Dicke model of 2 + 4 + 2 qubits

Qubits with Pauli matrices X, Y, Z form groups of N = 2, 4 and 2, and Σₛ sums over group s. They couple to an untruncated mode through q = a + a† and yₛ = ΣₛXᵢ/√Nₛ. In units of a's quantum,
H = a†a + 0.125Σ₁Zᵢ + 0.25Σ₂Zᵢ + Σ₃Zᵢ + 0.3qy₁ + 0.25qy₂ + 0.4qy₃.
Enclose the ground energy E over all spin sectors, and ⟨q²⟩.

Bounds are rounded outwards (lower ones down, upper ones up), and product states' energies are rounded up. Gaps come from the printed numbers.

With |A|² = A†A, a†a = |a − a†|²/4 + q²/4 − 1/2, so the commuting coordinates x = (q, y₁, y₂, y₃) have the potential xᵀKx/4, with K = [1, 0.6, 0.5, 0.8; 0.6, 0, 0, 0; 0.5, 0, 0, 0; 0.8, 0, 0, 0]. The qubits' splittings are Δ = 0.25, 0.5, 2. If each group were an oscillator (Holstein–Primakoff), the squared frequencies would be the eigenvalues of diag(1, 0.25, 0.5, 2)(K + diag(0, 0.25, 0.5, 2)), so z⁴ − 5.3125z³ + 4.083125z² − 0.0378125z − 0.07875 = 0 and z ≈ −0.125, 0.162, 0.892, 4.38. A negative root means that ⟨X⟩ = 0 is unstable at large N, so there is no estimate. A product state with ⟨X⟩ = 0.964, 0.729, 0.516, and each mode in its best Gaussian state, gives E ≤ −3.5992. Ritz's method on 585 permutation-symmetric states about ⟨X⟩ = 0 gives E ≤ −3.6804, a gain of C ≈ 0.0812.

From below, subtract |A|²/4 for one operator A on each mode and each qubit, as if the ground state were a Gaussian in x.
For a: A = (a − a†) + 0.905q + 0.74y₁ + 0.447y₂ + 0.31y₃. Its commutator leaves (0.905 − 1)/2 = −0.0475.
For a qubit of group 1: A = −icY + 0.961(X − y₁/√2) + (0.131q + 0.45y₁ − 0.153y₂ − 0.024y₃)/√2. Its own X has the weight 0.961 + (0.45 − 0.961)/2 = 0.7055, so c = 0.25/0.7055 ≈ 0.35436 makes the commutator supply 0.125Z. In the sum over the group, Σ(X − y/√N)² = N − y² and its cross terms cancel, so the group costs 2(c² + 0.961²)/4 ≤ 0.5246.
For a qubit of group 2: A = −icY + 0.862(X − y₂/√4) + (0.199q − 0.384y₁ + 0.714y₂ − 0.031y₃)/√4. Its own X has the weight 0.862 + (0.714 − 0.862)/4 = 0.825, so c = 0.5/0.825 ≈ 0.60606, and the cost is 4(c² + 0.862²)/4 ≤ 1.1104.
For a qubit of group 3: A = −icY + 1.543(X − y₃/√2) + (0.349q − 0.153y₁ − 0.079y₂ + 1.51y₃)/√2. Its own X has the weight 1.543 + (1.51 − 1.543)/2 = 1.5265, so c = 2/1.5265 ≈ 1.3102, and the cost is 2(c² + 1.543²)/4 ≤ 2.0488.
Let W's rows be the linear forms in x that end each A. What is left of K is
K + diag(0, 0.961², 0.862², 1.543²) − WᵀW = [0.002412, 0.001163, 0.000993, 0.001773; 0.001163, 0.002556, 0.000159, 0.000526; 0.000993, 0.000159, 0.003789, −0.000818; 0.001773, 0.000526, −0.000818, 0.003112].
That is positive semidefinite, with the nonzero pivots 0.0024, 0.0020, 0.0033, 9.8e-4, so E ≥ −0.0475 − 0.5246 − 1.1104 − 2.0488 = −3.7313.

With more digits, and with parts of W left out:
restriction | lower bound | gap/C | time
no x in the mode's A (adiabatic) | −4.100 | 5.2 | 10 ms
W diagonal | −4.895 | 15 | 10 ms
no q in the qubits' A | −3.831 | 1.9 | 10 ms
no y in the mode's A | −4.048 | 4.5 | 10 ms
no restriction | −3.7280 | 0.59 | 20 ms

Re-optimized squares give H + 0.05q² ≥ −3.5217 and H − 0.05q² ≥ −4.091. Subtracting E ≤ −3.6804 and dividing shows 3.174 ≤ ⟨q²⟩ ≤ 8.212 in the ground state, where a's vacuum has 1.

With one thing changed, and C taken afresh in each row:
change | product state's ⟨X⟩ | its energy | oscillator estimate | E | gap/C
mode–qubit couplings × 0.25 | 0, 0, 0 | −3.2500000 | −3.2608540 | [−3.2607801, −3.2607714] | 8.1e-4
× 0.5 | 0, 0, 0 | −3.25000 | −3.30067 | [−3.29832, −3.29803] | 0.0060
× 0.75 | 0.729, 0.299, 0.175 | −3.2695 | unstable | [−3.3950, −3.3890] | 0.050
× 1.5 | 0.996, 0.953, 0.871 | −5.666 | unstable | [−5.759, −5.691] | 2.7
× 2 | 0.999, 0.986, 0.957 | −9.2634 | unstable | [−9.3284, −9.2730] | 5.8
each N × 4 | 0.964, 0.729, 0.516 | −14.396 | unstable | [−14.513, −14.461] | 0.80
each N × 20 | 0.964, 0.729, 0.516 | −71.984 | unstable | [−72.097, −72.047] | 0.79